Two coupled potential curves

(a) A particle on the line with two internal states has H = −d²/dx² + [[V₁, C], [C, V₂]] (ħ²/2m = 1), with V₁ = x² + 4x, V₂ = 4x² − x + 2 and C = 3x. Enclose its lowest energy E₀.
(b) As in (a), with V₂ = 4x² − 2x + 2.
(c) As in (a), with V₂ = 4x² − 6x + 2.

Bounds are rounded outwards (lower ones down, upper ones up). Gaps and percentages come from the rounded numbers as printed.

(a) Each channel obeys −d²/dx² ≥ W′ − W² with a W of its own. So with Uᵢ = Vᵢ + Wᵢ′ − Wᵢ², H ≥ E if U₁ > E and (U₁ − E)(U₂ − E) ≥ C² everywhere.

Take W₁ = W₂ = 7x/8 + 7/4, and E = −19/4. Then
  U₁ − E = 15x²/64 + 15x/16 + 41/16 = (15/64)(x + 2)² + 13/8
  U₂ − E = 207x²/64 − 65x/16 + 73/16
  (U₁ − E)(U₂ − E) − C² = 3105x⁴/4096 + 1065x³/512 − 1767x²/512 − 785x/128 + 2993/256 = (x + 8/3)²[(3105/4096)(x − 268/207)² + 8171/35328] + (1/8)(x − 71/96)² + 69487/73728
so E₀ ≥ −19/4 = −4.75.

Upper bound. Put exp(−a(x − bᵢ)²/2) in channel i, with overlap exp(−a(b₁ − b₂)²/4). For a = 1, b₁ = −9/4 and b₂ = −2, the channels' energies are 1/2 + 1/2 − 63/16 = −47/16 and 1/2 + 2 + 20 = 45/2, and their coupling is −51e^(−1/64)/8. So E₀ ≤ 313/32 − √((407/32)² + 2601e^(−1/32)/64) < −4.401.

So −4.750 ≤ E₀ ≤ −4.401, a gap of 33% of the height above the lower adiabatic curve's minimum (1.05). Numerically (uncertified) E₀ ≈ −4.4099. On the same scale the lower bound misses it by 32%, and the upper by 0.85%.

(b) Take W₁ = W₂ = 3x/4 + 7/4, and E = −14/3. Then
  U₁ − E = 7x²/16 + 11x/8 + 113/48 = (7/16)(x + 11/7)² + 107/84
  U₂ − E = 55x²/16 − 37x/8 + 209/48
  (U₁ − E)(U₂ − E) − C² = 385x⁴/256 + 173x³/64 − 2059x²/384 − 941x/192 + 23617/2304 = (385/256)(x² + 346x/385 − 7/3)² + (675/2816)(x + 44/15)² + 1809x²/8960
so E₀ ≥ −14/3 > −4.6667.

For a = 1, b₁ = −9/4 and b₂ = −2, the channels' energies are 1/2 + 1/2 − 63/16 = −47/16 and 1/2 + 2 + 22 = 49/2, and their coupling is −51e^(−1/64)/8. So E₀ ≤ 345/32 − √((439/32)² + 2601e^(−1/32)/64) < −4.3049.

So −4.6667 ≤ E₀ ≤ −4.3049, a gap of 34% of the height above the lower adiabatic curve's minimum (1.05). Numerically (uncertified) E₀ ≈ −4.31390. On the same scale the lower bound misses it by 34%, and the upper by 0.86%.

(c) Take W₁ = W₂ = x/2 + 1, and E = −14/3. Then
  U₁ − E = 3x²/4 + 3x + 25/6 = (3/4)(x + 2)² + 7/6
  U₂ − E = 15x²/4 − 7x + 37/6
  (U₁ − E)(U₂ − E) − C² = 45x⁴/16 + 6x³ − 39x²/4 − 32x/3 + 925/36 = (45/16)(x² + 16x/15 − 12/5)² + (11/20)(x + 112/33)² + 139/44
so E₀ ≥ −14/3 > −4.667.

Take W₁ = 5x/6 + 11/6 and W₂ = 0, and E = −43/10. Then
  U₁ − E = 11x²/36 + 17x/18 + 319/180 = (11/36)(x + 17/11)² + 172/165
  U₂ − E = 4x² − 6x + 63/10
  (U₁ − E)(U₂ − E) − C² = 11x⁴/9 + 35x³/18 − 407x²/72 − 281x/60 + 2233/200 = (11/9)(x² + 35x/44 − 53/20)² + (169/7920)(x + 11)² + x²/33
so E₀ ≥ −43/10 = −4.3.

For a = 1, b₁ = −11/5 and b₂ = −2, the channels' energies are 1/2 + 1/2 − 99/25 = −74/25 and 1/2 + 2 + 30 = 65/2, and their coupling is −63e^(−1/100)/10. So E₀ ≤ 1477/100 − √((1773/100)² + 3969e^(−1/50)/100) < −4.025.

So −4.300 ≤ E₀ ≤ −4.025, a gap of 27% of the height above the lower adiabatic curve's minimum (1.03). Numerically (uncertified) E₀ ≈ −4.0291. On the same scale the lower bounds −4.667 and −4.300 miss it by 62% and 26%, and the upper by 0.40%.